A one-dimensional cluster A₂B with contact forces

The real line holds two bosons A of mass 2 and one particle B of mass 1. H = Σpᵢ²/2mᵢ + Σgᵢⱼδ(xᵢ − xⱼ) over three pairs (ħ = 1), where g(AA) = −4 and g(AB) = −1. Is A₂B stable, and where is the bottom E of its spectrum?

Decimal bounds, including those on the margin of stability, are rounded outwards (lower ones down, upper ones up). Percentages come from the printed bounds.

A pair of reduced mass μ has the cusp exp(−κ|x|), with κ = −μg: κ(AA) = 4 × 1 = 4 and κ(AB) = 1 × 2/3 = 2/3. So A₂ is bound at −½ × 4 × 4 = −8 and AB is bound at −½ × 2/3 × 1 = −1/3.

Hall–Post: the internal kinetic energy is the sum of the pairs' relative ones with weights (mᵢ + mⱼ)/5, and each weight divides that pair's energy. That gives E ≥ −8/(4/5) − 2 × (1/3)/(3/5) = −100/9 ≥ −11.1112.

Barta: E is at least the least Hψ/ψ of any positive ψ. The product ψ of the three cusps cancels every δ, and decays in each gap at the rate a = Σκ of the pairs spanning it. With vᵢ = −∂ᵢ ln ψ/mᵢ, the two orderings up to reflection have
ordering | a | v | Hψ/ψ = −Σ½mv² | probability
AAB | 14/3, 4/3 | −7/3, 5/3, 4/3 | −49/9 − 25/9 − 8/9 = −82/9 | 7/8
ABA | 14/3, 14/3 | −7/3, 0, 7/3 | −49/9 − 49/9 = −98/9 | 1/8
The least value, in ABA, proves E ≥ −98/9 ≥ −10.8889. The probabilities go as 1/Πa, halved for ABA with no separate mirror image, and averaging gives E ≤ −28/3 ≤ −9.3333.

The v need not be a gradient. Squaring ∂ᵢ + mᵢvᵢ proves E ≥ −max Σ½mv² whenever the separation speeds of two neighbours, before and after their exchange, add up to at least −2g: 8 for AA and 2 for AB. The optimum rounds to this, with v reversed and negated in mirror images.
ordering | v | Σ½mv²
AAB | −2.37, 1.63, 1.47 | 9.35425
ABA | −2.16, 0, 2.16 | 9.3312
In AAB, for instance, AA has 2 × 4 = 8 and AB has −0.16 + 2.16 = 2 with ABA. Hence E ≥ −9.35425.

For an upper bound, let the rate in a gap depend freely on the two groups that it separates: a = 4.7 for A–AB and 1.4 for B–A₂.
ordering | probability | v | Σ½mv² | contacts Σga
AAB | 0.8704 | −2.35, 1.65, 1.4 | 9.225 | −18.8 − 1.4 = −20.2
ABA | 0.1296 | −2.35, 0, 2.35 | 11.05 | −4.7 − 4.7 = −9.4
The unrounded entries give E ≤ −9.3390, and sums of 3, 8 and 24 such functions, with identical particles told apart and then symmetrized, give −9.3430, −9.3446 and −9.3449 (0.56 s).

Against E ≤ −9.3449, relative gaps are 19% for Hall–Post, 17% for Barta and 0.064% for the unrounded v, whose bound is −9.3509 (7 ms). Uncertified, the optimum's multipliers (and the trial state) give probability 0.855 (0.862) to AAB and 0.145 (0.138) to ABA, while ⟨δ⟩ is 4.05 (4.05) for AA and 1.26 (1.25) for AB.

Thresholds are −8 for B + A₂ and −1/3 for A + AB. So A₂B is stable, by at least 1.3449 and at most 1.3509, against B + A₂.